Ground-state bootstrap of two coupled Kerr oscillators and one linear mode

Bosonic modes a, b and c have, with no cut-off on the number of quanta,
  H = a†²a² − a†a + b†²b² − b†b + c†c − 0.25(a†²b + b†a²) − 0.25(a†²c + c†a²).
Bound its lowest eigenvalue E₀ on both sides.

Bounds, including derived ones, are rounded outwards (lower ones down, upper ones up). Widths and percentages come from the printed numbers.

H conserves a†a + 2b†b + 2c†c. Means are taken in a ground state, averaged over all phase rotations that fix H and complex conjugation, so they are real. The equations of motion are
  [a, H] = 2a†a² − 0.5a†b − 0.5a†c − a
  [b, H] = 2b†b² − 0.25a² − b
  [c, H] = −0.25a² + c
Stationarity, ⟨[O, H]⟩ = 0, gives
  O = b†a²: 4⟨a†b†a³⟩ − 2⟨b†²a²b⟩ + 0.25⟨a†²a²⟩ − ⟨a†b†ab⟩ − ⟨a†c†ab⟩ + ⟨b†a²⟩ − 0.5⟨b†b⟩ − 0.5⟨c†b⟩ = 0
  O = c†a²: 4⟨a†c†a³⟩ + 0.25⟨a†²a²⟩ − ⟨a†c†ab⟩ − ⟨a†c†ac⟩ − ⟨c†a²⟩ − 0.5⟨c†b⟩ − 0.5⟨c†c⟩ = 0
No operator lowers the ground energy, so ⟨O†[H, O]⟩ ≥ 0:
  O = a: −2⟨a†²a²⟩ + 0.5⟨b†a²⟩ + 0.5⟨c†a²⟩ + ⟨a†a⟩ ≥ 0
  O = a†: 2⟨a†²a²⟩ − 0.5⟨b†a²⟩ − 0.5⟨c†a²⟩ + 3⟨a†a⟩ − 1 ≥ 0
  O = b: −2⟨b†²b²⟩ + 0.25⟨b†a²⟩ + ⟨b†b⟩ ≥ 0
  O = b†: 2⟨b†²b²⟩ − 0.25⟨b†a²⟩ + 3⟨b†b⟩ − 1 ≥ 0
  O = a†a: ⟨b†a²⟩ + ⟨c†a²⟩ ≥ 0
  O = a†b: 2⟨a†²b†a²b⟩ − 2⟨a†b†²ab²⟩ + 0.25⟨a†b†a³⟩ − 0.5⟨b†²a²b⟩ − 0.5⟨b†c†a²b⟩ + 4⟨a†b†ab⟩ − 2⟨b†²b²⟩ + 0.25⟨b†a²⟩ ≥ 0

A product of two consecutive integers is nonnegative, so it may be subtracted:
  H − 0.498116(a†a − 1)(a†a − 2) − 0.000942(a†a − 2)(a†a − 3) − 0.156(b†b − 1)(b†b − 2) = 0.500942a†²a² + 0.844b†²b² − 0.25(a†²b + b†a²) − 0.25(a†²c + c†a²) − 0.688b†b + c†c − 1.313884
This equals −2.17 + Σ v†Gv, where the positive pivots of G's Gaussian elimination show that it is a sum of squares:
  v = (b†b, 1), G = [0.844, −0.838; −0.838, 0.856116], pivots ≈ 0.84, 0.024
    v†Gv = 0.844b†²b² − 0.832b†b + 0.856116
  v = (a², c, b), G = [0.500942, −0.25, −0.25; −0.25, 1, 0; −0.25, 0, 0.144], pivots ≈ 0.50, 0.88, 0.0014
    v†Gv = 0.500942a†²a² − 0.25(a†²b + b†a²) − 0.25(a†²c + c†a²) + 0.144b†b + c†c
So E₀ ≥ −2.17. With squares only, the optimum has ⟨(a†a + b†b − 2)(a†a + b†b − 3)⟩ = −0.25, which no whole number of quanta allows. Imposing the sign of such products, near the mean numbers that diagonalization gives for the Kerr modes and their total, closes 64% of its distance from the best upper bound found below.

By themselves, squares O†O with O above weight 2 add nothing, since their leading terms can't cancel. They count in the rows that impose both ⟨O†O⟩ ≥ 0 and ⟨O†[H, O]⟩ ≥ 0, which do not use the products. The weights are 1 for a and b and 2 for c. The table has the least and greatest ⟨H⟩ that the constraints allow, for all O up to a weight, from exactly checked semidefinite duals. The width between them is relative to 1.32, the best upper bound's gain over the best coherent state, whose energy is about −0.754. The solver failed at weight 3.

constraints | free moments | lower | upper | width | seconds
squares only | 9 | −2.259 | none | — | 0.04
squares and such products | 9 | −2.143 | none | — | 0.08
both, weight 2 | 14 | −2.259 | −0.26 | 1.5 | 0.2
both, weight 4 | 68 | −2.07659301 | −2.07659300 | 7.6×10⁻⁹ | 2

A trial state with 18 oscillator states a mode gives E₀ ≤ −2.07659300.

With ⟨H⟩ at most the trial state's energy, the constraints bound other means, beside uncertified values.

mean of | certified at weight 4 | an optimum with squares only
a†a | [1.03076, 1.03077] | 1.37
b†b | [0.98327, 0.98329] | 1.09
c†c | [0.001337, 0.001338] | 0.032
a†²a² | [0.09229, 0.09230] | 0.51
a†b†ab | [0.98327, 0.98329] | 1.49

The best coherent state, rounded to a = 0.9, b = 0.8 and c = 0.2, gives E₀ ≤ −0.749. On the Fock states |1, 0, 1⟩, |1, 1, 0⟩, |3, 0, 0⟩,
  H = [0, 0, −0.25√6; 0, −2, −0.25√6; −0.25√6, −0.25√6, 3],
and the vector (0.04, 1, 0.13) gives E₀ ≤ −2.07647. The ratio ⟨a†²a²⟩/⟨a†a⟩² is in [0.0868, 0.0869], so the number distribution is narrower than Poisson's. The covariance of a†a and b†b is negative, in [−0.03028, −0.03022].